The Lipkin–Meshkov–Glick model with 100 fermions: bounds from sums of squares

100 fermions occupy two 100-fold levels a distance 12 apart, in the multiplet of largest quasi-spin. They have the pair-scattering term −(S₊² + S₋²)/2 and an exchange term 0.5 (S_x² + S_y²). On the 101 states of S = 50, with [S_x, S_y] = iS_z,
H = −0.5 S_x² + 1.5 S_y² + 12 S_z.
Bound the lowest eigenvalue E.

Bounds are rounded outwards (lower ones down, upper ones up). Gaps and percentages come from the printed numbers, unless stated otherwise.

A coherent state along the unit vector n has ⟨S_x²⟩ = 2475 n_x² + 25, so ⟨H⟩ = −1237.5 n_x² + 3712.5 n_y² + 600 n_z + 25. At n = (√0.9424, 0, −0.24), E ≤ −1285.2. At the unrounded minimum the curvatures of ⟨H⟩/S are 46.59 and 198.0, so harmonic fluctuations would lower its −1285.23 by (√198.0 − √46.59)²/4, to −1298.35 (uncertified). With m the projection on the unrounded best n, the states m = 49 and 48 lie 122 and 242 above m = 50, and |⟨50|H|48⟩| ≈ 53.8. Mixing m ≥ 48 gives E ≤ −1296.64, m ≥ 46 gives E ≤ −1298.32 and m ≥ 42 gives E ≤ −1298.63.

Berezin–Lieb. H is an integral over coherent-state projectors, which resolve the identity, of a function found by S_x → 51 n_x and S_x² → 51·51.5 n_x² − 25.5. So E is at least that function's minimum on the sphere. The function is −1313.25 n_x² + 3939.75 n_y² + 612 n_z − 25.5. Adding 1313.25 (n² − 1) and completing squares, E ≥ −25.5 − 1313.25 − 306²/1313.25 ≥ −1410.1.

Real squares. Adding 0.5 times the Casimir S_x² + S_y² + S_z² = 2550 gives H + 1275 = 2 S_y² + 0.5 S_z² + 12 S_z. Completing each square, E ≥ −1275 − 6²/0.5 ≥ −1347.0. Equality would need the sharp values S_y = 0 and S_z = −12, against ΔS_x ΔS_y ≥ |⟨S_z⟩|/2 = 6. Complex squares A†A, with A linear in the spin, could also use the commutators, but here the best of them give only −1346.98.

Diagonalization gives E ≤ −1298.6375, which is about 13.4 below the best coherent state's −1285.23. Gaps are shares of that 13.4. The harmonic estimate is too high by 2.1%. The best sums of squares of polynomials of degree d in the spin give these bounds, beside the (uncertified) moments of their dual solutions. Each row has its own certificate, which isn't printed.
d | operators | E ≥ | gap | ⟨S_x²⟩ | ⟨S_y²⟩ | ⟨S_z²⟩ | ⟨S_z⟩ | time
1 | 4 | −1346.9701 | 361% | 2406.11 | 0.01 | 143.87 | −11.99 | 30 ms
2 | 9 | −1298.9922 | 2.6% | 2338.37 | 11.65 | 199.98 | −12.27 | 80 ms
3 | 16 | −1298.6382 | 0.0052% | 2339.06 | 11.98 | 198.96 | −12.26 | 0.2 s
exact | – | −1298.6376 | – | 2339.07 | 11.98 | 198.95 | −12.26 | –

For other spins, with the linear terms multiplied by S/50, the energy, that scale and each method's gap are below. The row S = 50 uses the figures above, and the others unrounded ones.
S | E ≤ | scale | Berezin–Lieb | real squares | d = 1 | d = 2
25/2 | −76.9 | 3.50 | 817% | 341% | 340% | 11%
25 | −318.9 | 6.80 | 828% | 354% | 354% | 5.4%
50 | −1298.6 | 13.4 | 832% | 361% | 361% | 2.6%
100 | −5241.0 | 26.6 | 832% | 364% | 364% | 1.3%